An infinite flat honeycomb sheet of SnSi, with a cell of 8 bohr and model ions

The sheet has two axes of 8 bohr at 120°, and each cell holds Sn at (1/3, 2/3, 0) and Si at (2/3, 1/3, 0), given as two fractions of those axes and a height z in bohr. The atoms are clamped model ions, with Z = 4, r_c = 1.1 for Sn, and Z = 4, r_c = 1 for Si. They repel as point charges, and attract an electron by −Z[erf(2r/r_c + 2) + erf(2r/r_c − 2)]/2r. Electrons, N = 8 per cell, move in all of three-dimensional space with kinetic energy p²/2 and repulsion 1/r (atomic units). Bound the ground-state energy per cell, e, in the limit of large periodic supercells.

Bounds are rounded outwards (lower ones down, upper ones up). Gaps and percentages come from the printed numbers.

From below. Replace the repulsion by erf(r/s)/r with s = 1.9, which is smaller and has a positive Fourier transform. Its energy then lies above its tangent at any reference charge (Onsager). Neutralize each ion by Gaussian clouds ∝ exp(−r²/w²), with the charges Sn 2.2 (w = 2.2) + 1.8 (w = 2.4); Si 2.3 (w = 2) + 1.7 (w = 2.1). The electrons become independent, and a cloud of charge q adds q erf(r/√(w² + s²))/r to its ion's potential, which makes it short-ranged:

r | 0.6 | 1 | 2 | 4 | 5
Sn | 0.84 | −0.13 | −0.66 | −0.057 | −0.014
Si | 0.73 | −0.45 | −0.62 | −0.043 | −0.0090

The constants per cell are −N/(s√π) = −2.376 for the electrons' self-energy, −5.015 for the clouds', and 0.756 from the leftover repulsions Σqq′ erfc(d/√(w² + w′² + s²))/d between sites at distance d. They come from these pairs, at unrounded d:

pair | d | number per cell | energy
Sn–Si | 4.619 | 3 | 0.732
Sn–Sn | 8.000 | 3 | 0.016
Si–Si | 8.000 | 3 | 0.006
Sn–Si | 9.238 | 3 | 0.002
others | – | – | 2×10⁻⁵

Neumann walls can only lower the levels, so cut space at a centred slab of thickness 12. Outside it the potential exceeds −0.0046, so nothing there lies below the Fermi level, −0.0852. Each screened ion's potential is negative from the walls on, so adding its mirror images lowers the potential inside and makes it periodic. Those bands are certified with 1291 cosine and plane waves, where a Schur complement for the others costs 0.0013, and on 100 k-points, where concavity in k costs 0.011. With both allowances they sum to at least −2.222, and the occupied ones, with all but the farthest waves' part of that complement, are:

band | parity | near k = 0 | sampled range | electrons | energy
1 | even in z | −0.499 | −0.499 to −0.425 | 2 | −0.915
2 | even in z | −0.164 | −0.372 to −0.164 | 2 | −0.635
3 | even in z | −0.164 | −0.249 to −0.164 | 2 | −0.419
4 | odd in z | −0.166 | −0.166 to −0.079 | 1.88 | −0.231
5 | even in z | −0.122 | −0.122 to 0.060 | 0.12 | −0.011
The energies total −2.211. Concavity, the farthest waves and rounding take off another 0.011.

From above. Take Bloch orbitals that vanish on the walls (1182 waves, periodic parts frozen around each of 25 k-points). Confining the electric field to the slab can only raise its energy (Thomson), which bounds the electrostatics by an Ewald sum over mirror images, whose cores only repel. The freezing damps exchange at separation r by no more than a factor 1 − (r/19)², and what lies beyond is negative and dropped.

trial state | kinetic | ions and Hartree ≤ | exchange ≤ | e ≤ | time
unpolarized | 2.489 | −7.639 | −1.844 | −6.99 | 7 s

The lower bound depends on the clouds as follows, each with its own s. The sums list the three constants in the order above, and gaps are relative to the trial state's exchange energy.

clouds | s | constants + bands | e ≥ | gap to −6.99, over 1.844 | time
points (w = 0) | 2.7 | −1.672 − 6.687 + 0.162 − 1.586 | −9.79 | 152% | 3 s
Sn 4 (w = 2.3); Si 4 (w = 2) | 1.9 | −2.376 − 5.046 + 0.740 − 2.175 | −8.86 | 101% | 3 s
Sn 2.2 (w = 2.2) + 1.8 (w = 2.4); Si 2.3 (w = 2) + 1.7 (w = 2.1) | 1.9 | −2.376 − 5.015 + 0.756 − 2.222 | −8.86 | 101% | 3 s

At fixed clouds, s trades two losses, measured here in the best trial state: the dropped repulsion erfc(r/s)/r, mirror images included, and the energy of the density's fluctuations about its mean.

s | dropped repulsion | fluctuations | constants + bands | e ≥
0.85 | 0.152 | 3.60 | −5.310 − 5.695 + 0.426 − 0.518 | −11.10
1.3 | 0.364 | 1.90 | −3.472 − 5.437 + 0.531 − 0.996 | −9.38
1.9 | 0.793 | 0.998 | −2.376 − 5.015 + 0.756 − 2.222 | −8.86
2.4 | 1.27 | 0.652 | −1.881 − 4.643 + 1.024 − 3.531 | −9.04
2.8 | 1.71 | 0.487 | −1.612 − 4.352 + 1.293 − 4.703 | −9.38

The walls can also be moved in. The spreads are the electrons' uncertified rms z.

slab | potential outside ≥ | e ≥ (Neumann) | spread | e ≤ (Dirichlet) | spread
7 | −0.20 | −9.12 | some at the floor | −6.67 | 1.29
10 | −0.024 | −8.88 | 1.59 | −6.96 | 1.51
12 | −0.0046 | −8.86 | 1.57 | −6.99 | 1.57

So −8.86 ≤ e ≤ −6.99, a gap of 0.234 per electron. Per cell it is 101% of the trial exchange energy and 27% of the upper bound's size. Narrowing the slab to 7 costs 0.26 below and 0.32 above, and there the proved floor outside, which is not sharp, limits the Fermi level. At s = 1.9 the two losses make up 42.4% and 53.4% of the gap, and the band sum's allowances 0.7%, which leaves 3.5% for the rest.